Nucleation of superconductivity at a surface in a stepped magnetic field

The linearized Ginzburg–Landau operator H = −∂²/∂x² + (−i∂/∂y − A(x))² acts in the continuum half-plane, with ∂ψ/∂x = 0 at x = 0. The field B = A′ is 2 for 0 < x < 0.5, 0 for 0.5 < x < 1.5 and 1 for x > 1.5, and A(0) = 0. Enclose E, the bottom of the spectrum.

Bounds are rounded outwards (lower ones down, upper ones up), and the least values of G and the parabolas' minima are rounded down. Gaps come from the printed numbers.

Here A = 2x, 1 and x − 0.5 in turn. For ψ = e^(iky)f(x), the potential for f is (A − k)², with lowest level E(k).

From above, take f = 63 − 4x − 4x² on 0 < x < 3.5, and 0 elsewhere.
x | ∫f² | ∫f′² | ∫Af² | ∫A²f²
0 to 0.5 | 57053/30 | 56/3 | 56129/60 | 129823/210
0.5 to 1.5 | 45008/15 | 448/3 | 45008/15 | 45008/15
1.5 to 3.5 | 27136/15 | 3584/3 | 41984/15 | 485888/105
The best k is ⟨A⟩ ≈ 1.0035, with energy 0.2030 + 1.2287 − 1.0070, so E ≤ 0.425.

At k = 1, for any continuous F, expanding ∫(f′ + Ff)² ≥ 0 bounds E(k) by the least of G = F′ − F² + (A − 1)².
x | F | G | least
0 to 0.25 | 0.04x | 1.04 − 4x + 3.9984x² | 0.289
0.25 to 0.5 | −0.06 + 0.28x | 1.2764 − 3.9664x + 3.9216x² | 0.273
0.5 to 0.75 | −0.08 + 0.32x | 0.3136 + 0.0512x − 0.1024x² | 0.294
0.75 to 1 | −0.11 + 0.36x | 0.3479 + 0.0792x − 0.1296x² | 0.297
1 to 1.25 | −0.15 + 0.4x | 0.3775 + 0.12x − 0.16x² | 0.277
1.25 to 1.5 | −0.3 + 0.52x | 0.43 + 0.312x − 0.2704x² | 0.289
1.5 to 1.75 | −0.48 + 0.64x | 2.6596 − 2.3856x + 0.5904x² | 0.292
1.75 to 2 | −0.55 + 0.68x | 2.6275 − 2.252x + 0.5376x² | 0.273
2 to 2.25 | −0.63 + 0.72x | 2.5731 − 2.0928x + 0.4816x² | 0.299
2.25 to 2.5 | −0.63 + 0.72x | 2.5731 − 2.0928x + 0.4816x² | 0.302
above 2.5 | −1.08 + 0.9x | 1.9836 − 1.056x + 0.19x² | 0.516
The boundary term has the right sign, as F(0) = 0 ≥ 0, so E(1) ≥ 0.273, against an uncertified estimate of 0.374.

Outside −2.5 ≤ k ≤ 3.5, |A − k| ≥ 2.5 for 0 ≤ x ≤ 1.5. Any zero of A − k then has 2.5 magnetic lengths of uniform field on each side. Cut out with Neumann ends, that oscillator starts above 0.98|B|, and the potential is higher everywhere else, so E(k) ≥ 0.98. In between, E(k) − k² is a minimum of functions linear in k, so it's concave and lies above its chords. Fine step potentials bound E(k) at each node:
k | E(k) ≥ | parabola below E back to the last node (rounded) | its minimum
−2.5 | 10.802 | – | –
0.3 | 0.710 | k² − 1.4043k + 1.0413 | 0.710 at 0.3
0.9 | 0.374 | k² − 1.7600k + 1.1480 | 0.373 at 0.88
1 | 0.374 | k² − 1.9000k + 1.2740 | 0.371 at 0.95
1.3 | 0.452 | k² − 2.0400k + 1.4140 | 0.373 at 1.02
2.1 | 0.889 | k² − 2.8538k + 2.4719 | 0.435 at 1.43
3.5 | 0.999 | k² − 5.5214k + 8.0740 | 0.452 at 2.76
The weakest stretch, 0.9 to 1, gives E ≥ 0.371.

Finite elements at k = 0.954 give E ≤ 0.372670. Adding nodes where the bound is weakest, with each E(k) bounded to five places:
nodes | weakest k | lower | gap/max abs(B) | seconds
2 | 1.32 | −3.8 | 2.1 | 0.5
4 | 1.32 | 0.274 | 0.049 | 0.7
7 | 0.95 | 0.37194 | 3.7e-4 | 1
9 | 0.95 | 0.372609 | 3.1e-5 | 2
With 9 nodes, the parabolas stay above the unrounded upper bound outside [0.9, 1], so any minimizing k lies there.

At k = 0.954, ⟨x⟩ ≈ 0.97, ⟨(A − k)²⟩ ≈ 0.170 and E″ ≈ 1.5, and the regions hold 0.29073, 0.49522 and 0.21405 of the state (uncertified). The band dips at least 0.627 below the bulk Landau level 1.